Bounds on CH₂⁶⁺ (equilateral triangle, R = 1 bohr) carried over from other molecules

Two electrons move in the continuum around fixed nuclei: C, H(1) and H(2) form an equilateral triangle of side R, where R = 1. In atomic units Ĥ = h₁ + h₂ + 1/r₁₂, with h = −∇²/2 − 6/r_C − 1/r_H(1) − 1/r_H(2). Energies omit the nuclear repulsion, 1/1 + 2·6/1 = 13. The point group is C2v, with C at (0, 0, 0.22), H(1) at (0, 0.50, −0.65) and H(2) at (0, −0.50, −0.65). How well do certified results for other charges and sizes bound the energy E of its lowest singlet and triplet, with no new integral?

Bounds are rounded outwards (lower ones down, upper ones up), with L/κ and its weighted sum rounded down and the cost of missing charge up. Percentages come from the printed numbers.

Let another molecule have the certified lower bound L, and fit on some of these centres when enlarged κ times. Scaling gives κT − ΣZ/r + 1/r₁₂ ≥ L/κ with its charges Z, where T is the kinetic energy. Averaging over equivalent placings shares those charges out. From a library of solved molecules of comparable charge and size, a linear program picks some, with weights w that use no more repulsion than Ĥ has (Σw ≤ 1), and leave a share t = 1 − Σwκ ≥ 0 of T. If charges totalling z are missing once w is rounded down, they and tT are bounded like a hydrogenic atom, which costs z²/t for singlets and 5z²/(8t) for triplets. Then E is at least Σ wL/κ less that cost. Each row names a molecule, its charges and the centres that it is put on, and κ is the first two centres' distance here over that in the molecule (rounded up if irrational). The linear program is run with molecules of up to two and then three centres, and a run is left out if it closes under a tenth of the remaining gap to the direct upper bound below.

singlets of diatomics | L | κ | Z at C | Z at H(1) | L/κ | w
BHe⁵⁺ (5, 2) on C, H(1) | −25.252 | 1/1.25 = 0.8 | 5 | 1 | −31.565 | 0.906
FHe⁹⁺ (9, 2) on C, H(1) | −82.228 | 1/0.6 = 5/3 | 9 | 1 | −49.337 | 0.093
weighted sum |  | 0.8798 | 5.367 | 0.999 | −33.1863 | 0.999

With z = 0.633 + 2·0.001 and t = 0.1202, E ≥ −33.1863 − 3.3547 = −36.5410. From above, the library's best singlet trial function for this shape, that of BeHe₂⁶⁺ (4, 2, 2) on C, H(1), H(2), with κ = 2/3, has T ≤ 13.369, 1/r₁₂ ≤ 2.143 and Σ1/r ≥ 7.261 at C and 1.384 at H(1)/H(2), so E ≤ 13.369/(2/3)² + (2.143 − 6·7.261 − 2·1.384)/(2/3) ≤ −36.206.

triplets of diatomics | L | κ | Z at C | Z at H(1) | L/κ | w
BHe⁵⁺ (5, 2) on C, H(1) | −19.284 | 1/1.25 = 0.8 | 5 | 1 | −24.105 | 0.835
FHe⁹⁺ (9, 2) on C, H(1) | −57.322 | 1/0.6 = 5/3 | 9 | 1 | −34.394 | 0.164
weighted sum |  | 353/375 | 5.651 | 0.999 | −25.7683 | 0.999

With z = 0.349 + 2·0.001 and t = 22/375, E ≥ −25.7683 − 1.3126 = −27.0809.

triplets of up to three centres | L | κ | Z at C | Z at H(1) | L/κ | w
NeH⁹⁺ (10, 1) on C, H(1) | −64.576 | 1/0.6 = 5/3 | 10 | 0.5 | −38.746 | 5/18
BH⁴⁺ (5, 1) on C, H(1) | −16.707 | 1/1.25 = 0.8 | 5 | 0.5 | −20.884 | 1/3
BeH₂⁴⁺ (4, 1, 1) on C, H(1), H(2) | −13.018 | 1/1.25 = 0.8 | 4 | 1 | −16.273 | 1/12
BeHe₂⁶⁺ (4, 2, 2) on C, H(1), H(2) | −16.367 | 1/1.5 = 2/3 | 4 | 2 | −24.551 | 11/36
weighted sum |  | 1 | 6 | 1 | −26.5819 | 1

No charge is missing, so E ≥ −26.5819. From above, the library's best triplet trial function for this shape, that of BH₂⁵⁺ (5, 1, 1) on C, H(1), H(2), with κ = 1, has T ≤ 15.825, 1/r₁₂ ≤ 1.049 and Σ1/r ≥ 6.228 at C and 2.525 at H(1)/H(2), so E ≤ 15.825 + (1.049 − 6·6.228 − 2·2.525) ≤ −25.544.

Solving this system directly shows the losses. In brackets is each bound's distance from the direct upper bound, relative to the ionization energy (the ion's ground energy, from a separate trial function, less this level's upper bound: −20.006 + 36.420 = 16.414 for ¹A₁, −20.006 + 26.118 = 6.112 for ³A₁):

spin | direct enclosure | direct, without electron repulsion | carried lower bounds | carried upper bound
singlet | [−36.4207764, −36.4207633] | −40.014 (22%) | −36.5410 (0.73%) | −36.206 (1.3%)
triplet | [−26.118861, −26.118508] | −27.350 (20%) | −27.0809 (16%), −26.5819 (7.6%) | −25.544 (9.4%)

The carried bounds alone put the triplet at least 9.6241 above the singlet.